Delsarte–Yudin bounds for 144 particles on the sphere S³ with the Riesz repulsion 1/r⁶

N = 144 classical particles lie on the unit sphere in ℝ⁴, and r is the chord between two. The energy E sums 1/r⁶ over all 10296 pairs, and E₀ is its minimum.

Bounds are rounded outwards (lower ones down, upper ones up). Gaps come from the printed bounds, and shares of the gap are rounded so that they add up.

With t = x·y = 1 − r²/2, a pair has f(t) = 1/(2 − 2t)³. The zonal polynomials of S³ are P₁ = t, P₂ = (4t² − 1)/3, P₃ = 2t³ − t, P₄ = (16t⁴ − 12t² + 1)/5, P₅ = (16t⁵ − 16t³ + 3t)/3, P₆ = (64t⁶ − 80t⁴ + 24t² − 1)/7, P₇ = 16t⁷ − 24t⁵ + 10t³ − t, … By the addition theorem, each structure factor S_k = 1 + (1/72) Σ_pairs P_k(t) is a sum of squares. For h = Σ c_k P_k,
E = 10368 c₀ − 72 h(1) + Σ_pairs (f − h) + 72 Σ_(k≥1) c_k S_k,
so E₀ ≥ 10368 c₀ − 72 h(1) if h ≤ f and c₁, c₂, … ≥ 0.

Where should h touch f? The uniform moments are ⟨t^j⟩ = 0, 1/4, 0, 1/8, 0, 5/64, 0, 7/128, 0, … If S₁ to S_m vanished, a particle's 143 partners would have Σ t^j = 144⟨t^j⟩ − 1 = −1, 35, −1, 17, −1, 41/4, −1, 55/8, −1, … up to j = m. Rule m, the Gauss or Radau quadrature for these sums, puts w partners at each root t of a polynomial. As f's derivatives are nonnegative, its Hermite interpolant there is an h ≤ f. Each has c_k ≥ 0, and proves E₀ ≥ 72 Σ w f. The last column is the rule's own 1 + Σ w P_(m+1)(t), which no real configuration can make negative. The table skips some m, and its entries are calculated from the unrounded t and w.
m | polynomial | t (w) | f(t) | lower bound | S_(m+1)
1 | 143t + 1 | −0.007 (143) | 0.1224 | 1260 | −47
2 | (t + 1)(71t − 17) | −1 (28.43), 0.239 (114.57) | 0.01563, 0.2841 | 2375 | −52
3 | 139t² + 3t − 34 | −0.505 (70.95), 0.484 (72.05) | 0.03663, 0.9093 | 4904 | −27
4 | (t + 1)(102t² − 31t − 17) | −1 (10.09), −0.284 (79.21), 0.588 (53.7) | 0.01563, 0.05910, 1.782 | 7238 | −29
7 | 456t⁴ + 40t³ − 327t² − 15t + 26 | −0.814 (19.22), −0.325 (50.6), 0.279 (51.53), 0.772 (21.66) | 0.02096, 0.05369, 0.3334, 10.58 | 17957 | −12
9 | 1424t⁵ + 240t⁴ − 1328t³ − 144t² + 231t + 9 | −0.871 (11.31), −0.520 (34.14), −0.038 (46.28), 0.447 (36.4), 0.814 (14.87) | 0.01907, 0.03561, 0.1116, 0.7375, 19.54 | 23337 | −7.8
11 | 424t⁶ + 168t⁵ − 460t⁴ − 140t³ + 117t² + 21t − 4 | −0.911 (6.59), −0.661 (21.84), −0.295 (35.41), 0.123 (38.18), 0.520 (28.4), 0.828 (12.58) | 0.01790, 0.02726, 0.05756, 0.1854, 1.131, 24.68 | 25371 | −0.84
12 | (t + 1)(224t⁶ + 72t⁵ − 240t⁴ − 60t³ + 60t² + 9t − 2) | −1 (0.43), −0.886 (7.66), −0.638 (21.97), −0.279 (34.81), 0.131 (37.52), 0.522 (28.09), 0.829 (12.52) | 0.01563, 0.01864, 0.02845, 0.05968, 0.1902, 1.148, 24.81 | 25413 | 8.8
At m = 13, the rule has a root outside (−1, 1). Rule 12 has S₁₄ = 7.1, S₁₅ = −7.8, S₁₆ = −0.40, S₁₇ = 1.5, S₁₈ = 0.57.

For an explicit h of degree 7, round the nodes to −0.8, −0.8, −0.3, −0.3, 0.3, 0.3, 0.8, 0.8 (doubled where h is tangent). Calculated unrounded and shown to 5 decimals, f's divided differences are
order 0: 0.02143, 0.02143, 0.0569, 0.0569, 0.36443, 0.36443, 15.625, 15.625
order 1: 0.03572, 0.07092, 0.1313, 0.51256, 1.56185, 30.52114, 234.375
order 2: 0.0704, 0.12075, 0.63544, 1.74882, 57.91858, 407.70773
order 3: 0.10068, 0.4679, 1.85563, 51.06342, 699.5783
order 4: 0.33383, 1.26158, 44.73435, 589.55898
order 5: 0.8434, 27.17048, 495.29512
order 6: 16.45442, 292.5779
order 7: 172.57717
h = 0.02143 + 0.03572(t + 0.8) + 0.0704(t + 0.8)² + 0.10068(t + 0.8)²(t + 0.3) + 0.33383(t + 0.8)²(t + 0.3)² + 0.8434(t + 0.8)²(t + 0.3)²(t − 0.3) + 16.45442(t + 0.8)²(t + 0.3)²(t − 0.3)² + 172.57717(t + 0.8)²(t + 0.3)²(t − 0.3)²(t − 0.8)
= −0.51136 − 0.32901t + 16.10434t² + 18.24371t³ − 103.70529t⁴ − 114.3428t⁵ + 154.51616t⁶ + 172.57717t⁷
= 2.62314 + 10.81198 P₁ + 18.93053 P₂ + 27.45297 P₃ + 27.94997 P₄ + 27.09806 P₅ + 16.90021 P₆ + 10.78607 P₇.
Here f − h = (t + 0.8)²(t + 0.3)²(t − 0.3)²(t − 0.8)² f⁽⁸⁾(ξ)/40320 ≥ 0, h(1) = 142.55293 and E₀ ≥ 16932.

Rule 12 violates S₁₅ ≥ 0. Linear programs go further, with h ≤ f proved in interval arithmetic.
degree | k > 12 held at S_k ≈ 0 | nearest shells t (w) with w ≥ 0.01, uncertified | lower bound | next S_k ≤ −0.002 (k ≤ 34) | seconds
15 | 15 | 0.153 (34.74), 0.528 (27.28), 0.829 (12.41) | 25491 | S₁₆ = −4.6 | 0.1
16 | 15, 16 | 0.178 (30.3), 0.531 (26.66), 0.829 (12.36) | 25525 | S₁₇ = −5.6 | 0.2
17 | 15, 16, 17 | 0.27 (19.12), 0.545 (24.06), 0.831 (12.14) | 25662 | S₁₈ = −3.0 | 0.1
18 | 15, 16, 17, 18 | 0.323 (15.51), 0.552 (22.44), 0.831 (12.08) | 25690 | S₁₉ = −3.5 | 0.1
34 | 15, 16, 17, 18, 19, 23, 24, 28, 29, 30, 31 | 0.407 (14.78), 0.571 (17.83), 0.832 (11.91) | 25780 | – | 0.5

The best of 898 numerical descents has, numerically, 15 kinds of site, with t from −0.948 to 0.848. Its verified energy gives 25780 ≤ E₀ ≤ 26255. Relative to the upper bound, the gap is 95% at degree 1, 91% at 2, 81% at 3, 72% at 4, 32% at 7, 11% at 9, 3.4% at 11, 3.2% at 12, 2.9% at 15, 2.8% at 16, 2.3% at 17, 2.2% at 18 and 1.8% at 34.

Of the remaining gap of 475, Σ (f − h) supplies 57.6% (all shares are uncertified, and from unrounded values). Here the trial's pairs are assigned to the relaxed optimum's nearest shell in t, for the first 7 of 12:
r | partners, relaxed | partners, trial | share of gap
0.580 | 11.9 | 12 | 49.1%
0.927 | 17.8 | 18.57 | 6.8%
1.089 | 14.8 | 13.92 | 0.3%
1.297 | 14.2 | 14.5 | under 0.1%
1.358 | 17.0 | 17.58 | under 0.1%
1.495 | 11.1 | 11.58 | under 0.1%
1.584 | 10.8 | 9.67 | under 0.1%
The S_k supply 42.4%, with 12.5% from those that the next table leaves out. Forbidding P_k at degree 34 adds the last column to the relative gap. A 0 means zero within the solvers' tolerance.
k | c_k | relaxed S_k | trial S_k | share of gap | loss
1 | 18.0 | 0 | 3.1×10⁻⁷ | under 0.1% | 97%
2 | 33.7 | 0 | 0.0055 | 2.8% | 91%
10 | 8.84 | 0 | 0.041 | 5.5% | 7.1%
11 | 3.42 | 0 | 0.30 | 15.4% | 2.2%
12 | 0 | 2.3 | 2.4 | 0% | 0
13 | 0 | 6.4 | 5.8 | 0% | 0
14 | 0 | 1.2 | 1.2 | 0% | 0
15 | 1.30 | 0 | 0.15 | 2.9% | 1.1%
19 | 0.459 | 0 | 0.47 | 3.3% | 0.27%

No slack term can exceed the gap, so a ground state has every r ≥ 0.34 (by interval bounds on the last f − h; the trial's least is 0.552) and S₁ ≤ 475/(72c₁) ≤ 0.37, or |Σx| ≤ 7.3.